A particle in a polyiamond of 39 triangles

·· ·· ·· ·· ·· ·· ▲A ·· ▲B ▼C ▲D ··
·· ·· ▼E ▲F ▼G ▲H ▼I ▲J ▼K ▲L ▼M ▲N
·· ·· ▲O ▼P ▲Q ▼R ▲S ▼T ▲U ▼V ·· ··
▼W ▲X ▼Y ▲Z ▼a ▲b ▼c ▲d ▼e ▲f ·· ··
·· ▼g ▲h ▼i ▲j ▼k ▲l ▼m ·· ·· ·· ··

These equilateral triangles of side 1 are joined along their common edges. Bound the lowest eigenvalue λ₁ of the continuum −∇² with hard walls. Then enclose the next levels.

Bounds are rounded outwards (lower ones down, upper ones up), and the tabulated levels μ are rounded down. Gaps and ratios come from the printed bounds.

The area is 39√3/4, so Faber–Krahn gives λ₁ ≥ 1.075. Along the three lattice directions, chord lengths ℓ are at most (5, 5, 4) in H, I, J, a, b, c, d and e; (5, 4, 4) in F, G, Q, R, S, T, U, k, l and m; (4, 4, 4) in P. Each chord costs at least π²/ℓ², |∇ψ|² is 2/3 of the three squared derivatives' sum, and no triangle, listed or not, has a smaller Σ1/ℓ² than the first, so λ₁ ≥ (2π²/3)(1/25 + 1/25 + 1/16) ≥ 0.9376.

Crouzeix–Raviart functions are linear on each triangle and match only at edge midpoints. Their lowest level μ obeys μu = 16u − 4s, where s sums u over the other edges of an edge's two triangles. By Collatz–Wielandt, the largest s/u for any positive u on the 48 inner edges bounds μ from below:

edge | u | s | s/u ≤
AI | 32 | 57 + 58 = 115 | 3.594
BC | 9 | 26 + 6 = 32 | 3.556
BK | 26 | 9 + 52 + 35 = 96 | 3.693
CD | 6 | 9 + 11 = 20 | 3.334
DM | 11 | 6 + 23 + 10 = 39 | 3.546
EF | 20 | 29 + 43 = 72 | 3.600
FG | 29 | 20 + 43 + 44 = 107 | 3.690
FP | 43 | 20 + 29 + 39 + 69 = 157 | 3.652
GH | 44 | 29 + 57 + 76 = 162 | 3.682
HI | 57 | 32 + 44 + 76 + 58 = 210 | 3.685
HR | 76 | 44 + 57 + 87 + 93 = 281 | 3.698
IJ | 58 | 32 + 57 + 52 + 72 = 213 | 3.673
JK | 52 | 26 + 58 + 72 + 35 = 191 | 3.674
JT | 72 | 58 + 52 + 88 + 68 = 266 | 3.695
KL | 35 | 26 + 52 + 23 + 27 = 128 | 3.658
LM | 23 | 11 + 35 + 27 + 10 = 83 | 3.609
LV | 27 | 35 + 23 + 40 = 98 | 3.630
MN | 10 | 11 + 23 = 34 | 3.400
OP | 39 | 43 + 32 + 69 = 144 | 3.693
OY | 32 | 39 + 29 + 48 = 116 | 3.625
PQ | 69 | 43 + 39 + 87 + 83 = 252 | 3.653
QR | 87 | 76 + 69 + 83 + 93 = 321 | 3.690
Qa | 83 | 69 + 87 + 70 + 81 = 307 | 3.699
RS | 93 | 76 + 87 + 88 + 91 = 342 | 3.678
ST | 88 | 72 + 93 + 91 + 68 = 324 | 3.682
Sc | 91 | 93 + 88 + 83 + 72 = 336 | 3.693
TU | 68 | 72 + 88 + 40 + 51 = 251 | 3.692
UV | 40 | 27 + 68 + 51 = 146 | 3.650
Ue | 51 | 68 + 40 + 52 + 28 = 188 | 3.687
WX | 12 | 29 + 15 = 44 | 3.667
XY | 29 | 32 + 12 + 15 + 48 = 107 | 3.690
Xg | 15 | 12 + 29 + 11 = 52 | 3.467
YZ | 48 | 32 + 29 + 70 + 46 = 177 | 3.688
Za | 70 | 83 + 48 + 46 + 81 = 258 | 3.686
Zi | 46 | 48 + 70 + 23 + 28 = 169 | 3.674
ab | 81 | 83 + 70 + 83 + 62 = 298 | 3.680
bc | 83 | 91 + 81 + 62 + 72 = 306 | 3.687
bk | 62 | 81 + 83 + 33 + 31 = 228 | 3.678
cd | 72 | 91 + 83 + 52 + 39 = 265 | 3.681
de | 52 | 51 + 72 + 39 + 28 = 190 | 3.654
dm | 39 | 72 + 52 + 19 = 143 | 3.667
ef | 28 | 51 + 52 = 103 | 3.679
gh | 11 | 15 + 23 = 38 | 3.455
hi | 23 | 46 + 11 + 28 = 85 | 3.696
ij | 28 | 46 + 23 + 33 = 102 | 3.643
jk | 33 | 62 + 28 + 31 = 121 | 3.667
kl | 31 | 62 + 33 + 19 = 114 | 3.678
lm | 19 | 39 + 31 = 70 | 3.685

So μ ≥ 16 − 4×307/83 = 100/83, from Qa. Liu's bound 1/λ₁ ≤ 1/μ + (0.1893h)² allows for what such functions miss on triangles of side h. With h = 1 it gives λ₁ ≥ 1.154. From above, take a continuous piecewise linear ψ with these values on the lattice with h = 1/2, where dots lie on the wall:

                             ·       ·   ·   ·
                           ·   ·   ·   1   1   ·
         ·   ·   ·   ·   ·   3   ·   2   2   1   ·
           ·   2   5   7   8   8   6   4   2   1   ·
             ·   7  11  13  13  11   8   4   ·   ·   ·
           ·   7  13  16  17  15  11   5   ·
 ·   ·   ·   6  12  16  18  17  13   7   ·
   ·   1   5  10  14  16  16  13   8   3   ·
     ·   3   6   9  12  12  11   7   ·   ·   ·
       ·   2   4   6   7   6   4   ·
         ·   ·   ·   ·   ·   ·   ·

With Σψ² = 5210 and Σψψ′ = 14203 over neighbouring pairs, λ₁ ≤ 32(15630 − 14203)/(15630 + 14203) ≤ 1.531. On finer meshes, the same two methods give:

h | edges | μ | lower | upper | gap/upper | time
1/2 | 213 | 1.385 | 1.368 | 1.519 | 9.9% | 10 ms
1/4 | 894 | 1.421 | 1.416 | 1.466 | 3.4% | 20 ms
1/8 | 3660 | 1.4335 | 1.432 | 1.450 | 1.2% | 60 ms
1/16 | 14808 | 1.4381 | 1.4378 | 1.4440 | 0.43% | 1.6 s (also bounding λ₂ to λ₉)

The finest mesh also proves λ₂ ≥ ρ = 2.93. For a normalized trial state u of energy Λ < ρ and a field σ with div σ = −Λu, let η² = ∫|σ − ∇u|². Lehmann–Goerisch gives 1/λ₁ ≤ 1/Λ + ρη²/(Λ²(ρ − Λ)).

degree | triangles | η² | lower | upper Λ | gap/upper | time
2 | 156 | 0.0105 | 1.428 | 1.449 | 1.4% | 20 ms
4 | 156 | 0.00232 | 1.4377 | 1.44234 | 0.32% | 40 ms
2 | 288, graded | 0.0016 | 1.4391 | 1.44231 | 0.22% | 30 ms
4 | 420, graded | 1.15×10⁻⁵ | 1.440853 | 1.4408765 | 0.0016% | 0.1 s

With λ₆ ≥ 6.93 and five trial states of degree 4, the matrix form of the same bound gives:

level | Liu, h = 1/16 | lower | upper | upper over λ₁'s
2 | 2.938 | 2.94722 | 2.94734 | 2.05
3 | 4.179 | 4.18925 | 4.18936 | 2.91
4 | 4.453 | 4.46330 | 4.46345 | 3.10
5 | 6.044 | 6.05673 | 6.05693 | 4.20